A sum of squares for three coupled anharmonic coordinates

(a) A particle in three dimensions has H = −∇² + V with V = 4x²y² + y⁴ + z⁴/2 + x² − yz/2 + 9z² (ħ²/2m = 1). E₀ is its lowest energy. Enclose E₀ between a sum of squares and a Gaussian.
(b) As in (a), with V = 4x²y² + y⁴ + 2z⁴ + x² − yz/2 + 9z².
(c) As in (a), with V = 4x²y² + y⁴ + 9z⁴ + x² − yz/2 + 9z².

Bounds are rounded outwards (lower ones down, upper ones up). Gaps and percentages come from the rounded numbers as printed.

(a) For any real vector field W, H = ΣAᵢ†Aᵢ + U with Aᵢ = ∂ᵢ + Wᵢ and U = V + div W − |W|². So E₀ ≥ min U.

W = (x, y, z) has div W = 3 and |W|² = x² + y² + z², so
  U = 4x²y² + y⁴ + z⁴/2 − y² − yz/2 + 8z² + 3
    = (y² − z²/2 − 1/2)² + z⁴/4 + 4x²y² + (yz − 1/4)² + 15z²/2 + 43/16
and E₀ ≥ 43/16 > 2.68.

W = (x, y, 3z) has div W = 5 and |W|² = x² + y² + 9z², so
  U = 4x²y² + y⁴ + z⁴/2 − y² − yz/2 + 5
    = (y² − z²/4 − 1/2)² + (7/16)(z² − 2/7)² + 4x²y² + (1/2)(yz − 1/2)² + 257/56
and E₀ ≥ 257/56 > 4.58.

W = (x, y − z/20, 3z − y/20) has div W = 5 and |W|² = x² + 401y²/400 − 2yz/5 + 3601z²/400, so
  U = 4x²y² + y⁴ + z⁴/2 − 401y²/400 − yz/10 − z²/400 + 5
    = (y² − z²/8 − 409/800)² + (31/64)(z² − 417/3100)² + 4x²y² + (1/4)(yz − 1/5)² + y²/50 + 46821/9920
and E₀ ≥ 46821/9920 > 4.71.

Upper bound. Let ψ² be Gaussian with covariance C = [[α, 0, 0], [0, β, κ], [0, κ, δ]] and mean 0, so that its kinetic energy is tr C⁻¹/4. Here ⟨V⟩ = 4αβ + 3β² + 3δ²/2 + α − κ/2 + 9δ. With α = 1/3, β = 1/3, δ = 1/6 and κ = 0, E₀ ≤ (3/4 + 3/4 + 3/2) + (4/9 + 1/3 + 1/24 + 1/3 + 3/2) = 407/72 < 5.66.

So 4.71 ≤ E₀ ≤ 5.66, a gap of 17% of the zero-point energy (5.58). Numerically (uncertified) E₀ ≈ 5.579. On the same scale the lower bounds 2.68, 4.58 and 4.71 miss it by 52%, 18% and 16%, and the upper by 1.5%.

(b) W = (x, y, z) has div W = 3 and |W|² = x² + y² + z², so
  U = 4x²y² + y⁴ + 2z⁴ − y² − yz/2 + 8z² + 3
    = (y² − z² − 1/2)² + z⁴ + 4x²y² + 2(yz − 1/8)² + 7z² + 87/32
and E₀ ≥ 87/32 > 2.71.

W = (x, y, 3z) has div W = 5 and |W|² = x² + y² + 9z², so
  U = 4x²y² + y⁴ + 2z⁴ − y² − yz/2 + 5
    = (y² − z²/2 − 1/2)² + (7/4)(z² − 1/7)² + 4x²y² + (yz − 1/4)² + 521/112
and E₀ ≥ 521/112 > 4.65.

W = (x, y − z/20, 3z − y/20) has div W = 5 and |W|² = x² + 401y²/400 − 2yz/5 + 3601z²/400, so
  U = 4x²y² + y⁴ + 2z⁴ − 401y²/400 − yz/10 − z²/400 + 5
    = (y² − z²/6 − 401/800)² + (71/36)(z² − 51/400)² + 4x²y² + (1/3)(yz − 3/20)² + z²/3 + 75347/16000
and E₀ ≥ 75347/16000 > 4.70.

Upper bound. Here ⟨V⟩ = 4αβ + 3β² + 6δ² + α − κ/2 + 9δ. With α = 1/3, β = 1/3, δ = 1/6 and κ = 1/150, E₀ ≤ (3/4 + 1875/2498 + 1875/1249) + (4/9 + 1/3 + 1/6 + 1/3 − 1/300 + 3/2) < 5.78.

So 4.70 ≤ E₀ ≤ 5.78, a gap of 19% of the zero-point energy (5.69). Numerically (uncertified) E₀ ≈ 5.688. On the same scale the lower bounds 2.71, 4.65 and 4.70 miss it by 52%, 18% and 17%, and the upper by 1.6%.

(c) W = (x, y, z) has div W = 3 and |W|² = x² + y² + z², so
  U = 4x²y² + y⁴ + 9z⁴ − y² − yz/2 + 8z² + 3
    = (y² − z² − 1/2)² + 8z⁴ + 4x²y² + 2(yz − 1/8)² + 7z² + 87/32
and E₀ ≥ 87/32 > 2.718.

W = (x, y, 7z/2) has div W = 11/2 and |W|² = x² + y² + 49z²/4, so
  U = 4x²y² + y⁴ + 9z⁴ − y² − yz/2 − 13z²/4 + 11/2
    = (y² − z²/2 − 1/2)² + (35/4)(z² − 3/14)² + 4x²y² + (yz − 1/4)² + 67/14
and E₀ ≥ 67/14 > 4.785.

Upper bound. Here ⟨V⟩ = 4αβ + 3β² + 27δ² + α − κ/2 + 9δ. With α = 1/3, β = 1/4, δ = 1/8 and κ = 1/300, E₀ ≤ (3/4 + 5625/5623 + 11250/5623) + (1/3 + 3/16 + 27/64 + 1/3 − 1/600 + 9/8) < 6.151.

So 4.785 ≤ E₀ ≤ 6.151, a gap of 23% of the zero-point energy (6.07). Numerically (uncertified) E₀ ≈ 6.0735. On the same scale the lower bounds 2.718 and 4.785 miss it by 55% and 21%, and the upper by 1.3%.